Handy–Bessis bounds for the potential −10x⁶ − 12x⁴ on −1 < x < 1

A particle is held in −1 < x < 1 by hard walls, where ψ = 0. It has H = p² + V, with V = −10x⁶ − 12x⁴ and ħ = 2m = 1. Bound the lowest level, E₀.

Bounds, including derived ones, are rounded outwards (lower ones down, upper ones up). Widths and widening factors come from the printed numbers.

The lowest state has no node, so μₜ = ∫xᵗψ dx are the moments of a positive measure. For a test function h, (H − E)h = R with
  R = −h″ + (−10x⁶ − 12x⁴ − E)h.
At E = E₀, ∫Rψ dx = −σh(−1) − σh(1), where σ = |ψ′| at x = 1. Taking h = xᵗ for even t gives
  −10μₜ₊₆ − 12μₜ₊₄ − Eμₜ − t(t − 1)μₜ₋₂ + 2σ = 0
With μ₀ = 1, in terms of E, μ₂, μ₄ and μ₆,
  σ = 0.5E + 6μ₄ + 5μ₆
  μ₈ = −0.2 + 0.1E − 0.1Eμ₂ + 1.2μ₄ − 0.2μ₆
  μ₁₀ = 0.24 − 0.02E − 1.2μ₂ + 0.12Eμ₂ − 0.24μ₄ − 0.1Eμ₄ + 1.24μ₆
  μ₁₂ = −0.288 + 0.124E + 1.44μ₂ − 0.144Eμ₂ − 1.512μ₄ + 0.12Eμ₄ − 0.488μ₆ − 0.1Eμ₆
  μ₁₄ = (864 − 72E − 25E² − 4320μ₂ + 432Eμ₂ + 25E²μ₂ + 7536μ₄ − 660Eμ₄ − 10036μ₆ + 350Eμ₆)/2500

Their Hankel matrix must be positive, also when weighted by 1 − x². For instance,
  μ₄μ₈ − μ₆² = −0.2μ₄ + 0.1Eμ₄ − 0.1Eμ₂μ₄ + 1.2μ₄² − 0.2μ₄μ₆ − μ₆² ≥ 0
Where that fails, some h has R > 0 and is not negative at a wall, which the integral above forbids at E₀. At E = 1.2,
  h = −x⁴ − 2x² + 3.01
  h″ = −12x² − 4
  R = 10x¹⁰ + 32x⁸ − 6.1x⁶ − 34.92x⁴ + 14.4x² + 0.388
R is positive for −1 < x < 1, with minimum 0.064 at x ≈ ±0.774. As h > 0 too, the local energy E + R/h exceeds E, and E₀ > 1.2 (Barta).
At E = 1.6,
  h = x⁸ − 2.3x⁶ + 0.7x⁴ − 3x² + 3.603
  h″ = 56x⁶ − 69x⁴ + 8.4x² − 6
  R = −10x¹⁴ + 11x¹² + 20.6x¹⁰ + 20x⁸ − 52.35x⁶ + 24.644x⁴ − 3.6x² + 0.2352
R is positive for −1 < x < 1, with minimum 0.019 at x ≈ ±0.738. Also h > 0, so E₀ > 1.6.
At E = 2.7,
  h = −x⁴ + 5x² − 3.96
  h″ = −12x² + 10
  R = 10x¹⁰ − 38x⁸ − 20.4x⁶ + 50.22x⁴ − 1.5x² + 0.692
R is positive for −1 < x < 1, with minimum 0.68 at x ≈ ±0.123. Here h(1) = 0.04, and h changes sign at x ≈ ±0.993. Kept only where h < 0, so that hR < 0, the test function is a trial state of energy below E, so E₀ < 2.7.
At E = 1.8,
  h = −x⁸ + 2x⁶ − 0.74x⁴ + 2.2x² − 2.45
  h″ = −56x⁶ + 60x⁴ − 8.88x² + 4.4
  R = 10x¹⁴ − 8x¹² − 16.6x¹⁰ − 11.32x⁸ + 50.5x⁶ − 29.268x⁴ + 4.92x² + 0.01
R is positive for −1 < x < 1, with minimum 0.010 at x = 0. Here h(1) = 0.01, and h changes sign just inside the walls, so E₀ < 1.8.
The table has the best bounds found as more moments are used, each with an exactly checked h. Diagonalization guides the search for E. The interval's width is relative to the first excitation energy, E₁ − E₀ ≈ 6.07.

moments up to | largest parity block | E₀ | width | seconds
x⁶ | 2 | ≥ −22.2 | — | 0.04
x⁸ | 3 | ≥ −3.1 | — | 0.05
x¹⁰ | 3 | [1.32, 2.5] | 0.19 | 0.04
x¹² | 4 | [1.45, 2.3] | 0.14 | 0.04
x¹⁴ | 4 | [1.62, 1.77] | 0.025 | 0.04
x¹⁶ | 5 | [1.6799, 1.6849] | 8.2×10⁻⁴ | 0.07
x²⁰ | 6 | [1.6823, 1.68325] | 1.6×10⁻⁴ | 0.07
x²⁴ | 7 | [1.6828786, 1.682889] | 1.7×10⁻⁶ | 0.1
x²⁸ | 8 | [1.68288239, 1.68288257] | 3.0×10⁻⁸ | 0.1

With moments up to x¹²: leaving out the matrix weighted by 1 − x² widens the interval to [1.45, 2.5], by a factor of 1.2.

E₀ is concave in the coefficient of x⁶ in V, with slope ⟨x⁶⟩. The same method gives E₀ ≥ 1.6038142 at −13 and E₀ ≥ 1.7589013 at −7. The chords to E₀ ≤ 1.68288257 at −10 put ⟨x⁶⟩ in [0.0253, 0.0264], and diagonalization gives 0.0258.

Let E* be the lowest level for odd states. With test functions x h,
  R = −h″ − 2x⁻¹h′ + (−10x⁶ − 12x⁴ − E)h
  −10μₜ₊₆ − 12μₜ₊₄ − Eμₜ − t(t + 1)μₜ₋₂ + 2σ = 0
  σ = 0.5E + 6μ₄ + 5μ₆
  μ₈ = −0.6 + 0.1E − 0.1Eμ₂ + 1.2μ₄ − 0.2μ₆
  μ₁₀ = 0.72 − 0.02E − 2μ₂ + 0.12Eμ₂ − 0.24μ₄ − 0.1Eμ₄ + 1.24μ₆
At E = 7.725,
  h = x⁸ − 2.03x⁶ + 2.27x⁴ − 5.4x² + 4.1603
  h′ = 8x⁷ − 12.18x⁵ + 9.08x³ − 10.8x
  h″ = 56x⁶ − 60.9x⁴ + 27.24x² − 10.8
  R = −10x¹⁴ + 8.3x¹² + 1.66x¹⁰ + 19.035x⁸ − 33.12125x⁶ + 17.80065x⁴ − 3.685x² + 0.2616825
R is positive for −1 < x < 1, with minimum 0.0024 at x ≈ ±0.430. Also h > 0, so E* > 7.725.
At E = 7.78,
  h = −x⁸ + 2x⁶ − 2.23x⁴ + 5.38x² − 4.1496
  h′ = −8x⁷ + 12x⁵ − 8.92x³ + 10.76x
  h″ = −56x⁶ + 60x⁴ − 26.76x² + 10.76
  R = 10x¹⁴ − 8x¹² − 1.7x¹⁰ − 19.26x⁸ + 33.376x⁶ − 16.8554x⁴ + 2.7436x² + 0.003888
R is positive for −1 < x < 1, with minimum 0.0039 at x = 0. Here h(1) = 0.0004, and h changes sign just inside the walls, so E* < 7.78.
Moments up to x²⁸ put E* in [7.74794424, 7.74794427], and E* − E₀ in [6.06506167, 6.06506188].